Free energy of the spin-1 Ising antiferromagnet in a field on the square-centred square–octagon lattice

The infinite square-centred square–octagon lattice has sites A to E in each cell (x,y). The bonds are A–B, A–C, A–D, A–E(0,−1), B–C, B–D(−1,0), B–E, C–D, C–E, D–E and their translates, where a bare letter means cell 0. Each site has a spin σ = +1, 0 or −1. The Boltzmann weight has a factor (3/5)^(σᵢσⱼ) for each bond and 5^σᵢ for each site. Z sums these weights on a box of N sites with free boundaries. Bound p = lim (ln Z)/N, which is −βf per site.

Bounds are rounded outwards (lower ones down, upper ones up). Gaps and percentages come from the printed numbers.

Give the states +, 0, − independent probabilities (4/7, 2/7, 1/7) on every site. By Gibbs–Bogoliubov, p is at least any state's entropy plus its mean log weight, here 0.9557 + (18/49) ln(3/5) + (3/7) ln 5, so p ≥ 1.4578.

Order the sites by y, then x, then letter, and write the weight as a product of one factor W per site, which depends on that site and on a few earlier ones, its shield. Summing over the last site turns its W into a number R(shield), and so on backwards, so each site multiplies Z by between min R and max R. Moving a positive factor from some sites in one W to their translates in another leaves p unchanged, and can make R more even. Each site is numbered 0, and its shield 1, 2, … is the first k of its list, but always includes those before the semicolon, with which it interacts.
A: E(0,−1); D(−1,0), E(1,−1), E(−1,0), E(2,−1), E(3,−1)
B: A, D(−1,0); E(1,−1), E(−1,0), E(2,−1), E(−2,0)
C: B, A; E(1,−1), E(−1,0), E(2,−1), E(−2,0)
D: C, A; B, E(1,−1), E(2,−1), E(−1,0)
E: D, C, B; E(−1,0), E(−2,0), E(1,−1)

With nothing moved, only the sites that interact with site 0 matter.
A: W = (3/5)^(σ₀σ₁) · 5^σ₀, so R(+) = 3 + 1 + 1/3 = 13/3, R(0) = 5 + 1 + 1/5 = 31/5, R(−) = 25/3 + 1 + 3/25 = 709/75.
B: W = (3/5)^(σ₀σ₁ + σ₀σ₂) · 5^σ₀, so R(++) = 1.800 + 1 + 0.556 = 3.356, R(+0) = R(0+) = 3.000 + 1 + 0.333 = 4.333, R(+−) = R(00) = R(−+) = 5.000 + 1 + 0.200 = 6.200, R(0−) = R(−0) = 8.333 + 1 + 0.120 = 9.453, R(−−) = 13.89 + 1 + 0.07 = 14.96.
C: W = (3/5)^(σ₀σ₁ + σ₀σ₂) · 5^σ₀, so R(++) = 1.800 + 1 + 0.556 = 3.356, R(+0) = R(0+) = 3.000 + 1 + 0.333 = 4.333, R(+−) = R(00) = R(−+) = 5.000 + 1 + 0.200 = 6.200, R(0−) = R(−0) = 8.333 + 1 + 0.120 = 9.453, R(−−) = 13.89 + 1 + 0.07 = 14.96.
D: W = (3/5)^(σ₀σ₁ + σ₀σ₂) · 5^σ₀, so R(++) = 1.800 + 1 + 0.556 = 3.356, R(+0) = R(0+) = 3.000 + 1 + 0.333 = 4.333, R(+−) = R(00) = R(−+) = 5.000 + 1 + 0.200 = 6.200, R(0−) = R(−0) = 8.333 + 1 + 0.120 = 9.453, R(−−) = 13.89 + 1 + 0.07 = 14.96.
E: W = (3/5)^(σ₀σ₁ + σ₀σ₂ + σ₀σ₃) · 5^σ₀. The 27 sums run from R(+++) = 1.080 + 1 + 0.926 = 3.006 to R(−−−) = 23.15 + 1 + 0.04 = 24.19.
Hence, rounding outwards, 13/3 × 3.355 × 3.355 × 3.355 × 3.005 ≤ e^(5p) ≤ 709/75 × 14.97 × 14.97 × 14.97 × 24.20, and 1.239 ≤ p ≤ 2.711.

At k = 1, move factors from 1 of B to 0 of A; 2 of B to 0 of D; 2 of C to 0 of A; 1 of C to 0 of B; 2 of D to 0 of A; 1 of D to 0 of C; 3 of E to 0 of B; 2 of E to 0 of C and 1 of E to 0 of D.
A: W = (3/5)^(σ₀σ₁) · 5^σ₀ · (10/13)^(3σ₀), so R(+) = 1.3655 + 1 + 0.7323 ≈ 3.098, R(0) = 2.276 + 1 + 0.439 = 3.715, R(−) = 3.793 + 1 + 0.264 = 5.057.
B: W = (3/5)^(σ₀σ₁ + σ₀σ₂) · 5^σ₀ · (13/10)^(−σ₀ + σ₁ + σ₂) · (7/10)^σ₀, so R(++) = 1.638 + 1.690 + 1.744 = 5.072, R(+0) = R(0+) = 2.100 + 1.300 + 0.805 = 4.205, R(+−) = R(00) = R(−+) = 2.6923 + 1 + 0.3714 ≈ 4.064, R(0−) = R(−0) = 3.452 + 0.769 + 0.171 = 4.392, R(−−) = 4.425 + 0.592 + 0.079 = 5.096.
C: W = (3/5)^(σ₀σ₁ + σ₀σ₂) · 5^σ₀ · (13/10)^(−σ₀ + σ₁ + σ₂) · (7/10)^σ₀, so R(++) = 1.638 + 1.690 + 1.744 = 5.072, R(+0) = R(0+) = 2.100 + 1.300 + 0.805 = 4.205, R(+−) = R(00) = R(−+) = 2.6923 + 1 + 0.3714 ≈ 4.064, R(0−) = R(−0) = 3.452 + 0.769 + 0.171 = 4.392, R(−−) = 4.425 + 0.592 + 0.079 = 5.096.
D: W = (3/5)^(σ₀σ₁ + σ₀σ₂) · 5^σ₀ · (10/13)^(σ₀ − σ₁ − σ₂) · (7/10)^σ₀, so R(++) = 1.638 + 1.690 + 1.744 = 5.072, R(+0) = R(0+) = 2.100 + 1.300 + 0.805 = 4.205, R(+−) = R(00) = R(−+) = 2.6923 + 1 + 0.3714 ≈ 4.064, R(0−) = R(−0) = 3.452 + 0.769 + 0.171 = 4.392, R(−−) = 4.425 + 0.592 + 0.079 = 5.096.
E: W = (3/5)^(σ₀σ₁ + σ₀σ₂ + σ₀σ₃) · 5^σ₀ · (10/7)^(σ₁ + σ₂ + σ₃). The 27 sums run from R(++−) = 4.28571 + 1.42857 + 0.47619 ≈ 6.190 to R(+++) = 3.1487 + 2.9155 + 2.6995 ≈ 8.764.
Hence, rounding outwards, 3.097 × 4.063 × 4.063 × 4.063 × 6.190 ≤ e^(5p) ≤ 5.057 × 5.097 × 5.097 × 5.097 × 8.764, and 1.431 ≤ p ≤ 1.736.

Next, arbitrary moved factors are optimized for each side separately, the lower one by a local search. The upper bound is then the Markov entropy decomposition, which replaces the entropy per site by that of a site given its shield. Gaps are relative to Δ = p − 1.0986, the gain over uniformly random states, which is 0.423 at the midpoint of the best bounds.
k | shield states | p ≥ | p ≤ | gap/Δ | time
1 | 57 | 1.503 | 1.545 | 9.9% | 0.2 s
2 | 63 | 1.508 | 1.536 | 6.6% | 0.2 s
3 | 135 | 1.5183 | 1.5237 | 1.3% | 0.3 s
4 | 405 | 1.52140 | 1.52169 | 0.069% | 0.7 s
5 | 1,215 | 1.521484 | 1.521577 | 0.022% | 4 s
6 | 3,645 | 1.521518 | 1.521532 | 0.0033% | 50 s

The Bethe approximation, 1.5323, lies 2.5% of Δ above the best upper bound. At k = 4, the upper bound is 2.711 with nothing moved, 1.6100 with one-site factors, 1.52332 with pairs and 1.52169 with triples, as with all factors.

The local distribution that attains the k = 6 upper bound has, uncertified, ⟨σᵢσⱼ⟩ = 0.035 and ⟨σᵢ⟩ = 0.400, against 0.184 and 0.429 in the product state. With the weight 5^(σᵢ) changed to w^(σᵢ), w = 1000/201 gives p ≤ 1.519539 and w = 201/40 gives p ≤ 1.523532. As p is convex in ln w, with slope ⟨σᵢ⟩, chords to p ≥ 1.521518 prove 0.3967 ≤ ⟨σᵢ⟩ ≤ 0.4039, averaged over sites.